A particle in an octomino

A · · ·
B · · ·
C D E F
G H · ·

A to H are unit squares. Bound the lowest eigenvalue λ of the continuum −∇² in the lettered region, with ψ = 0 on its walls. How much does λ rise when one square is removed?

Bounds, including those on each rise, are rounded outwards (lower ones down, upper ones up). Gaps and rises come from the printed bounds.

Enlarging the region lowers λ, so the enclosing 4×4 box gives λ ≥ π²(1/16 + 1/16) ≥ 1.233. Rounding it into a disc of the same area 8 also lowers it (Faber–Krahn), so λ ≥ 2.4048²π/8 ≥ 2.271. Along a wall-to-wall chord of length ℓ, the kinetic energy is at least π²/ℓ² per unit probability. Summed over the axis-parallel chords through a point, 1/ℓ² is 1/16 + 1/16 = 1/8 in C; 1/16 + 1/4 = 5/16 in D and G; 1/4 + 1/4 = 1/2 in H; 1/16 + 1 = 17/16 in A, B, E and F. So λ ≥ π²/8 ≥ 1.233.

The inscribed 2×2 rectangle CDGH gives λ ≤ π²/2 ≤ 4.935. A better trial state mixes the normalized ground states of three rectangles, each extended by zero: u₁ on CDGH (2×2, level 4.935), u₂ on ABCG (1×4, level 10.49) and u₃ on CDEF (4×1, level 10.49). Where they overlap, (∫uᵢuⱼ, ∫∇uᵢ·∇uⱼ) is (0.360, 1.12) for u₁u₂ and u₁u₃; (0.139, 0.172) for u₂u₃. These are rounded to the safe side, and ψ = 10u₁ + u₂ + u₃ has ∫ψ² ≥ 116.678 and ∫|∇ψ|² ≤ 559.624, so λ ≤ 4.797.

Hersch's method gives each shared edge its own number p, and adds p∫ψ² over that edge to the energy on one side and −p∫ψ² on the other, which changes nothing in total. Each square then separates into intervals with these Robin coefficients at their ends (∞ at walls), and λ is at least the lowest square's level. The table gives each interval's two coefficients and its ground state, with rounded constants and coordinates measured within the square, and adds up the exact levels, each rounded down.

square | x ends: ground state | y ends: ground state | level ≥
A | (∞, ∞): sin(πx) | (−2.4, ∞): sinh(2.36(1−y)) | 9.86 − 5.56 = 4.30
B | (∞, ∞): sin(πx) | (−2.36, 2.4): sinh(2.36(1−y) + 2.4) | 9.86 − 5.57 = 4.29
C | (∞, 0.19): sin(1.68x) | (0.12, 2.36): sin(1.20(1−y) + 0.47) | 2.83 + 1.44 = 4.27
D | (−0.19, 2.36): sin(0.985(1−x) + 0.40) | (0.46, ∞): sin(1.82(1−y)) | 0.96 + 3.30 = 4.26
E | (−2.36, 2.4): sinh(2.36(1−x) + 2.4) | (∞, ∞): sin(πy) | −5.57 + 9.86 = 4.29
F | (−2.4, ∞): sinh(2.36(1−x)) | (∞, ∞): sin(πy) | −5.56 + 9.86 = 4.30
G | (∞, −0.19): sin(1.44x) | (∞, −0.12): sin(1.49y) | 2.07 + 2.22 = 4.29
H | (0.19, ∞): sin(1.68(1−x)) | (∞, −0.46): sin(1.21y) | 2.83 + 1.45 = 4.28

Hence λ ≥ 4.26, set by D. Subdividing tightens this. Each row below uses the optimal p on its grid for the lower bound, and Rayleigh–Ritz with piecewise biquadratic functions for the upper one. Graded parts grow as 1:3:5:… from both ends.

parts per side | numbers p | functions | lower | upper | gap/upper | time
1 | 8 | 17 | 4.28 | 4.58 | 6.6% | 8 ms
2 equal | 48 | 97 | 4.35 | 4.52 | 3.8% | 20 ms
4 equal | 224 | 449 | 4.421 | 4.497 | 1.7% | 30 ms
8 equal | 960 | 1921 | 4.457 | 4.492 | 0.78% | 0.1 s
8 graded | 960 | 1921 | 4.472 | 4.489 | 0.38% | 0.1 s
16 graded | 3968 | 7937 | 4.4831 | 4.4878 | 0.10% | 0.5 s

The certificate's 4.26 closes 90% of the gap between Faber–Krahn's 2.271 and the upper bound 4.4878.

Removing a square can only raise λ. The same method encloses the new level, here for five of the squares, favouring the well-occupied ones, beside the (uncertified) probability that each held before. Rises are measured from [4.4831, 4.4878].

removed | probability | lower | upper | rise
B, which cuts off A | 0.9% | 4.694 | 4.700 | 4.5% to 4.9%
C, which cuts off AB | 27% | 8.552 | 8.594 | 90% to 92%
D, which cuts off EF | 29% | 9.342 | 9.367 | 108% to 109%
G | 20% | 7.671 | 7.712 | 70% to 73%
H | 22% | 7.968 | 8.001 | 77% to 79%